A particle in a polyomino of 22 squares

· · · A · · ·
· · B C D · E
F G H I J K L
M N O P Q R ·
· S T U V · ·

A to V are unit squares. Bound the lowest eigenvalue λ of the continuum −∇² in the lettered region, with ψ = 0 on its walls. How is the kinetic energy shared between the directions?

Bounds, including the ranges in percent, are rounded outwards (lower ones down, upper ones up). Gaps and those ranges come from the printed bounds.

Enlarging the region lowers λ, so the enclosing 7×5 box gives λ ≥ π²(1/49 + 1/25) ≥ 0.5962. Rounding it into a disc of the same area 22 also lowers it (Faber–Krahn), so λ ≥ 2.4048²π/22 ≥ 0.8258. Along a wall-to-wall chord of length ℓ, the kinetic energy is at least π²/ℓ² per unit probability. Summed over the axis-parallel chords through a point, 1/ℓ² is 1/49 + 1/25 = 74/1225 in I; 1/36 + 1/25 = 61/900 in P; 1/49 + 1/16 = 65/784 in H and J; 1/36 + 1/16 = 13/144 in O and Q; 1/25 + 1/16 = 41/400 in U; 1/16 + 1/16 = 1/8 in T and V; and no less in A, B, C, D, E, F, G, K, L, M, N, R and S. So λ ≥ 74π²/1225 ≥ 0.5962.

The inscribed 3×4 rectangle BCDHIJOPQTUV gives λ ≤ 25π²/144 ≤ 1.714. A better trial state mixes the normalized ground states of three rectangles, each extended by zero: u₁ on BCDHIJOPQTUV (3×4, level 1.714), u₂ on GHIJNOPQSTUV (4×3, level 1.714) and u₃ on FGHIJKMNOPQR (6×2, level 2.742). Where they overlap, (∫uᵢuⱼ, ∫∇uᵢ·∇uⱼ) is (0.794, 0.980) for u₁u₂; (0.695, 0.621) for u₁u₃; (0.758, 1.04) for u₂u₃. These are rounded to the safe side, and ψ = 10u₁ + 8u₂ + 3u₃ has ∫ψ² ≥ 378.124 and ∫|∇ψ|² ≤ 549.754, so λ ≤ 1.454.

Hersch's method gives each shared edge its own number p, and adds p∫ψ² over that edge to the energy on one side and −p∫ψ² on the other, which changes nothing in total. Each square then separates into intervals with these Robin coefficients at their ends (∞ at walls), and λ is at least the lowest square's level. The table gives each interval's two coefficients and its ground state, with rounded constants and coordinates measured within the square, and adds up the exact levels, each rounded down.

square | x ends: ground state | y ends: ground state | level ≥
A | (∞, ∞): sin(πx) | (−2.97, ∞): sinh(2.95(1−y)) | 9.869 − 8.726 = 1.143
B | (∞, −0.47): sin(1.20x) | (−1.11, ∞): sinh(0.581(1−y)) | 1.431 − 0.338 = 1.093
C | (0.47, 0.6): cos(0.989x − 0.44) | (−0.69, 2.97): sin(0.361(1−y) + 0.12) | 0.978 + 0.130 = 1.108
D | (−0.6, ∞): sin(1.05(1−x)) | (−1, ∞): (1−y) | 1.108
E | (∞, ∞): sin(πx) | (−2.97, ∞): sinh(2.95(1−y)) | 9.869 − 8.726 = 1.143
F | (∞, −1.09): sinh(0.524x) | (−0.49, ∞): sin(1.18(1−y)) | −0.275 + 1.382 = 1.107
G | (1.09, −0.98): sinh(0.962x + 1.4) | (−0.21, ∞): sin(1.42(1−y)) | −0.927 + 2.028 = 1.101
H | (0.98, −0.2): cos(0.679x − 0.97) | (−0.12, 1.11): cos(0.798y + 0.15) | 0.460 + 0.637 = 1.097
I | (0.2, 0.38): cos(0.739x − 0.26) | (−0.01, 0.69): cos(0.738y + 0.014) | 0.546 + 0.544 = 1.090
J | (−0.38, 1.35): sin(0.586(1−x) + 0.41) | (0.01, 1): cos(0.868y − 0.012) | 0.343 + 0.752 = 1.095
K | (−1.35, 2.27): sinh(1.30(1−x) + 0.65) | (0.17, ∞): sin(1.67(1−y)) | −1.680 + 2.795 = 1.115
L | (−2.27, ∞): sinh(2.22(1−x)) | (∞, 2.97): sin(2.45y) | −4.914 + 6.010 = 1.096
M | (∞, −1.66): sinh(1.50x) | (∞, 0.49): sin(1.83y) | −2.261 + 3.356 = 1.095
N | (1.66, −0.58): sin(0.293x + 0.17) | (1.03, 0.21): cos(1.00y − 0.80) | 0.086 + 1.008 = 1.094
O | (0.58, −0.11): cos(0.592x − 0.78) | (0.76, 0.12): cos(0.861y − 0.72) | 0.350 + 0.741 = 1.091
P | (0.11, 0.4): cos(0.686x − 0.16) | (0.77, 0.01): cos(0.787y − 0.77) | 0.471 + 0.619 = 1.090
Q | (−0.4, 1.32): sin(0.546(1−x) + 0.39) | (1.14, −0.01): cos(0.894y − 0.91) | 0.298 + 0.799 = 1.097
R | (−1.32, ∞): sinh(1.01(1−x)) | (∞, −0.17): sin(1.45y) | −1.024 + 2.115 = 1.091
S | (∞, −0.57): sin(1.09x) | (∞, −1.03): sinh(0.301y) | 1.184 − 0.091 = 1.093
T | (0.57, −0.06): cos(0.636x − 0.73) | (∞, −0.76): sin(0.828y) | 0.405 + 0.686 = 1.091
U | (0.06, 0.42): cos(0.659x − 0.091) | (∞, −0.77): sin(0.812y) | 0.433 + 0.659 = 1.092
V | (−0.42, ∞): sin(1.25(1−x)) | (∞, −1.14): sinh(0.657y) | 1.551 − 0.432 = 1.119

Hence λ ≥ 1.090, set by I and P. Subdividing tightens this. Each row below uses the optimal p on its grid for the lower bound, and Rayleigh–Ritz with piecewise biquadratic functions for the upper one. Graded parts grow as 1:3:5:… from both ends.

parts per side | numbers p | functions | lower | upper | gap/upper | time
1 | 31 | 63 | 1.095 | 1.175 | 6.8% | 9 ms
2 equal | 150 | 301 | 1.125 | 1.167 | 3.6% | 20 ms
4 equal | 652 | 1305 | 1.143 | 1.164 | 1.8% | 60 ms
8 equal | 2712 | 5425 | 1.1533 | 1.1620 | 0.75% | 0.3 s
8 graded | 2712 | 5425 | 1.1567 | 1.1613 | 0.40% | 0.4 s
16 graded | 11056 | 22113 | 1.1598 | 1.1611 | 0.11% | 1.4 s

The certificate's 1.090 closes 79% of the gap between Faber–Krahn's 0.8258 and the upper bound 1.1611.

Let T be the ground state's kinetic energy along the x axis. Multiplying that term by t is the same as dividing lengths along the axis by √t, and the new level is at most 1.1611 + (t − 1)T.

t | lower | upper | hence
0.25 | 0.7482 | 0.7495 | T ≤ 0.551
0.64 | 0.9843 | 0.9862 | T ≤ 0.492
0.81 | 1.0698 | 1.0719 | T ≤ 0.481
1.21 | 1.2517 | 1.2542 | T ≥ 0.431
1.44 | 1.3483 | 1.3510 | T ≥ 0.425
4 | 2.2654 | 2.2701 | T ≥ 0.368

With 1.1598 ≤ λ ≤ 1.1611, T is 37% to 42% of λ along x (the best trial state has 39.2%).